Density-matrix bounds for H₂SiCl⁻ along its umbrella motion at Si, (6e, 6o)

The model geometry is Cs, with these bond lengths in Å: Si–Cl 2.25; each Si–H 1.55. Angles: H1–Si–H2 91°, H1–Si–Cl 96°. The three bonds of Si make equal angles θ with a plane through it, and are tilted rigidly, at fixed azimuths, to θ = 0°, 10°, 15°, 20°, 25°, 30° and 40°. At each point H is the Coulomb Hamiltonian of 6 electrons in the 6 natural orbitals of a ¹A′ CASSCF/cc-pVDZ solution, with 14 inner orbitals (11 a′, 3 a″) kept full. This finite model is defined by its integrals in double precision, and its lower bounds say nothing about the continuum.

Orbitals at 30° (Cs labels; main atomic weights):
1 (a′): σ(Si–Cl); Cl 3p 68%, Si 3p 21%
2 (a′): σ(Si–H); H 1s 53%, Si 3p 38%
3 (a″): σ(Si–H); H 1s 62%, Si 3p 36%
4 (a′): σ*(Si–H); H 1s 39%, Si 3p 29%
5 (a″): σ*(Si–H); Si 3p 55%, H 1s 37%
6 (a′): σ*(Si–Cl); Si 3p 58%, Cl 3p 12%, non-valence 23%

E(θ) is H's lowest singlet eigenvalue, in millihartree (mEh) from −749.628 hartree. The correlation energy will mean its depth below the restricted Hartree–Fock solution of H that is reached from Φ, the closed-shell determinant of these orbitals with most weight in that state. How do the lower bounds hold up along this path, and do MP2 or coupled cluster fall below them?

Energy bounds are rounded outwards (lower ones down, upper ones up), and MP2, CCSD and CCSD(T) energies towards E. The bounds' gaps, and the percentages that follow, come from the printed numbers.

⟨H⟩ is linear in the one- and two-electron density matrices (the moments), so its minimum under conditions that every state obeys is a lower bound, here certified in interval arithmetic. The minimizing moments are called the optimum. With annihilators a, occupations n = a†a and their total N, ⟨B†B⟩ ≥ 0 for any linear combination B of monomials aa (D), a†a† (Q) or a†a (G). For aaa (T1) or a†aa (T2), the three-electron terms cancel in ⟨B†B + BB†⟩ ≥ 0. The moments are spin-invariant, and obey the sum rules ⟨X(N − 6)⟩ = ⟨XS_z⟩ = 0 for X = 1 or a†a.

Full CI gives the trial state Ψ (¹A′), which is numerically exact, so the gaps below are the lower bounds' own slack.
θ | natural occupations | weight of Φ | correlation energy | E ≤
0° | 1.98 1.98 1.96 0.04 0.02 0.01 | 0.96 | 43.9 | 53.347
10° | 1.98 1.97 1.97 0.04 0.02 0.01 | 0.96 | 43.1 | 23.275
15° | 1.98 1.98 1.97 0.04 0.02 0.01 | 0.97 | 40.7 | 1.527
20° | 1.98 1.98 1.98 0.03 0.02 0.01 | 0.97 | 38.7 | −16.964
25° | 1.99 1.98 1.98 0.03 0.02 0.01 | 0.97 | 37.4 | −29.974
30° | 1.99 1.98 1.98 0.02 0.02 0.01 | 0.97 | 36.3 | −35.961
40° | 1.99 1.98 1.97 0.03 0.02 0.01 | 0.97 | 37.9 | −25.031

Lower bounds, with each gap as a share of the correlation energy:
θ | DQ | DQG | DQG+T1 | DQG+T1+T2
0° | 13.0 (92%) | 50.33 (6.9%) | 53.045 (0.69%) | 53.326 (0.048%)
10° | −13.4 (85%) | 21.366 (4.4%) | 23.043 (0.54%) | 23.263 (0.028%)
15° | −31.8 (82%) | −0.011 (3.8%) | 1.353 (0.43%) | 1.519 (0.020%)
20° | −47.3 (78%) | −18.268 (3.4%) | −17.096 (0.34%) | −16.969 (0.013%)
25° | −58.3 (76%) | −31.142 (3.1%) | −30.079 (0.28%) | −29.978 (0.011%)
30° | −57.8 (60%) | −37.143 (3.3%) | −36.056 (0.26%) | −35.964 (0.0083%)
40° | −50.9 (68%) | −26.358 (3.5%) | −25.117 (0.23%) | −25.034 (0.0079%)
mean seconds | 0.02 | 0.05 | 0.08 | 0.4

Next is the DQG optimum, uncertified. An eigenvalue is the least value of a condition's mean square over B with coefficients of norm 1 (– if above −10⁻⁵).
θ | DQG gap | largest difference from Ψ's occupations | T1 eigenvalue | T2 eigenvalue | gap closed by T1
0° | 3.017 | 0.0022 | −0.0040 | −0.0063 | 90%
10° | 1.909 | 0.0016 | −0.0027 | −0.0046 | 88%
15° | 1.538 | 0.0016 | −0.0021 | −0.0040 | 89%
20° | 1.304 | 0.0016 | −0.0020 | −0.0037 | 90%
25° | 1.168 | 0.0016 | −0.0020 | −0.0034 | 91%
30° | 1.182 | 0.0018 | −0.0020 | −0.0031 | 92%
40° | 1.327 | 0.0015 | −0.0019 | −0.0030 | 94%

At 0°, where the DQG gap is largest in mEh, Ψ has the leading weights |222000⟩ 0.962, |220200⟩ 0.0078, |121110⟩ 0.0055 (digits are occupations of that point's natural orbitals, in order). The DQG optimum violates T1, for example on orbitals 1 [σ(Si–Cl, Si–H)], 2 [σ(Si–Cl)], 3 [σ(Si–H)], 4 [σ*(Si–Cl, Si–H)] and 6 [σ*(Si–Cl)]. Take B₁ = a₄↓a₃↑a₁↑ and B₂ = a₆↓a₃↑a₂↑ (braces are anticommutators).
rounded mean of | Ψ | DQG
{B₁†, B₁} = n₁↑n₃↑n₄↓ + (1−n₁↑)(1−n₃↑)(1−n₄↓) = 1 − n₁↑ − n₃↑ − n₄↓ + n₁↑n₃↑ + n₁↑n₄↓ + n₃↑n₄↓ | 0.0067 | 0.0088
{B₂†, B₂} = n₂↑n₃↑n₆↓ + (1−n₂↑)(1−n₃↑)(1−n₆↓) | 0.0029 | 0.0008
{B₁†, B₂} = [n₃↑ + (1−n₃↑)]a†₁↑a†₄↓a₆↓a₂↑ = a†₁↑a†₄↓a₆↓a₂↑ | 0.0039 | 0.0047
In the last column the cross term's size exceeds the Cauchy–Schwarz limit √(0.0088×0.0008) = 0.0027. For B = B₁ − 2B₂, ⟨B†B + BB†⟩ = 0.0088 + 4×0.0008 − 4×0.0047 = −0.0068, against 0.0027 in Ψ. Alone, this 2×2 block gives E ≥ 50.43, closing 3.3% of the gap.

That optimum also violates T2, for example on orbitals 1 [σ(Si–Cl, Si–H)], 2 [σ(Si–Cl)] and 3 [σ(Si–H)]. Take B₁ = a†₂↓a₃↑a₁↑ and B₂ = a†₁↓a₃↑a₂↑.
rounded mean of | Ψ | DQG
{B₁†, B₁} = n₁↑(1−n₂↓)n₃↑ + (1−n₁↑)n₂↓(1−n₃↑) = n₂↓ − n₁↑n₂↓ + n₁↑n₃↑ − n₂↓n₃↑ | 0.0066 | 0.0074
{B₂†, B₂} = (1−n₁↓)n₂↑n₃↑ + n₁↓(1−n₂↑)(1−n₃↑) | 0.0035 | 0.0006
{B₁†, B₂} = −[n₃↑ + (1−n₃↑)]a†₁↑a†₁↓a₂↓a₂↑ = −a†₁↑a†₁↓a₂↓a₂↑ | −0.0043 | −0.0047
In the last column the cross term's size exceeds the Cauchy–Schwarz limit √(0.0074×0.0006) = 0.0021. For B = B₁ + 2B₂, ⟨B†B + BB†⟩ = 0.0074 + 4×0.0006 − 4×0.0047 = −0.0090, against 0.0034 in Ψ. Alone, this 2×2 block gives E ≥ 50.41, closing 2.7% of the gap.

At 30°, Ψ has the leading weights |222000⟩ 0.973, |211110⟩ 0.0088, |220020⟩ 0.0038. The DQG optimum violates T2, for example on orbitals 2, 3 [σ(Si–H)] and 4, 5 [σ*(Si–H)]. Take B₁ = a†₂↓a₄↓a₃↑ and B₂ = a†₃↓a₅↓a₃↑.
rounded mean of | Ψ | DQG
{B₁†, B₁} = (1−n₂↓)n₃↑n₄↓ + n₂↓(1−n₃↑)(1−n₄↓) = n₂↓ − n₂↓n₃↑ − n₂↓n₄↓ + n₃↑n₄↓ | 0.0069 | 0.0082
{B₂†, B₂} = n₃↑(1−n₃↓)n₅↓ + (1−n₃↑)n₃↓(1−n₅↓) | 0.0046 | 0.0031
{B₁†, B₂} = −[n₃↑ + (1−n₃↑)]a†₃↓a†₄↓a₅↓a₂↓ = −a†₃↓a†₄↓a₅↓a₂↓ | 0.0054 | 0.0059
In the last column the cross term's size exceeds the Cauchy–Schwarz limit √(0.0082×0.0031) = 0.0050. For B = B₁ − 2B₂, ⟨B†B + BB†⟩ = 0.0082 + 4×0.0031 − 4×0.0059 = −0.0030, against 0.0037 in Ψ. Alone, this 2×2 block gives E ≥ −37.080, closing 5.3% of the gap.

That optimum also violates T1, for example on orbitals 3 [σ(Si–H)] and 4, 5 [σ*(Si–H)]. Take B₁ = a₄↓a₄↑a₃↑ and B₂ = a₅↓a₅↑a₃↑.
rounded mean of | Ψ | DQG
{B₁†, B₁} = n₃↑n₄↑n₄↓ + (1−n₃↑)(1−n₄↑)(1−n₄↓) = 1 − n₃↑ − n₄↑ − n₄↓ + n₃↑n₄↑ + n₃↑n₄↓ + n₄↑n₄↓ | 0.0072 | 0.0085
{B₂†, B₂} = n₃↑n₅↑n₅↓ + (1−n₃↑)(1−n₅↑)(1−n₅↓) | 0.0044 | 0.0031
{B₁†, B₂} = [n₃↑ + (1−n₃↑)]a†₄↑a†₄↓a₅↓a₅↑ = a†₄↑a†₄↓a₅↓a₅↑ | 0.0052 | 0.0060
In the last column the cross term's size exceeds the Cauchy–Schwarz limit √(0.0085×0.0031) = 0.0051. For B = B₁ − 2B₂, ⟨B†B + BB†⟩ = 0.0085 + 4×0.0031 − 4×0.0060 = −0.0031, against 0.0040 in Ψ. Alone, this 2×2 block gives E ≥ −37.111, closing 2.7% of the gap.

At 40°, Ψ has the leading weights |222000⟩ 0.971, |211110⟩ 0.010, |220200⟩ 0.0057. The DQG optimum violates T2, for example on orbitals 2, 3 [σ(Si–H)] and 4, 5 [σ*(Si–H)]. Take B₁ = a†₂↓a₅↓a₃↑ and B₂ = a†₃↓a₄↓a₃↑.
rounded mean of | Ψ | DQG
{B₁†, B₁} = (1−n₂↓)n₃↑n₅↓ + n₂↓(1−n₃↑)(1−n₅↓) = n₂↓ − n₂↓n₃↑ − n₂↓n₅↓ + n₃↑n₅↓ | 0.0085 | 0.0108
{B₂†, B₂} = n₃↑(1−n₃↓)n₄↓ + (1−n₃↑)n₃↓(1−n₄↓) | 0.0053 | 0.0034
{B₁†, B₂} = −[n₃↑ + (1−n₃↑)]a†₃↓a†₅↓a₄↓a₂↓ = −a†₃↓a†₅↓a₄↓a₂↓ | −0.0064 | −0.0070
In the last column the cross term's size exceeds the Cauchy–Schwarz limit √(0.0108×0.0034) = 0.0061. For B = B₁ + 2B₂, ⟨B†B + BB†⟩ = 0.0108 + 4×0.0034 − 4×0.0070 = −0.0036, against 0.0041 in Ψ. Alone, this 2×2 block, the better of two tried, gives E ≥ −26.286, closing 5.4% of the gap.

MP2, CCSD (iterated from the CISD amplitudes) and CCSD(T) are floating-point values for the same H, on the restricted Hartree–Fock solution that Φ relaxes to. A ? means that the printed bounds do not decide. Unmarked values lie above E.
θ | HOMO–LUMO gap (hartree) | MP2 | CCSD | CCSD(T)
0° | 0.67 | 69.3 | 53.512 | 53.397
10° | 0.69 | 38.7 | 23.371 | 23.300
15° | 0.73 | 15.9 | 1.589 | 1.543
20° | 0.78 | −3.5 | −16.921 | −16.953
25° | 0.83 | −17.1 | −29.944 | −29.967
30° | 0.87 | −23.4 | −35.937 | −35.956
40° | 0.85 | −11.8 | −25.018 | −25.031 ?
None of the values shown falls below a lower bound.

One point's lower bound and another's upper bound enclose E(0°) − E(30°), which the trial energies put at 89.308.
conditions | at least | at most | width over that
DQG | 50.33 − (−35.961) = 86.291 | 53.347 − (−37.143) = 90.49 | 4.7%
DQG+T1 | 53.045 − (−35.961) = 89.006 | 53.347 − (−36.056) = 89.403 | 0.44%
DQG+T1+T2 | 53.326 − (−35.961) = 89.287 | 53.347 − (−35.964) = 89.311 | 0.027%
DQG proves that 30° is the lowest of these points in this orbital space, whereas DQ cannot rule out 20°, 25° or 40°.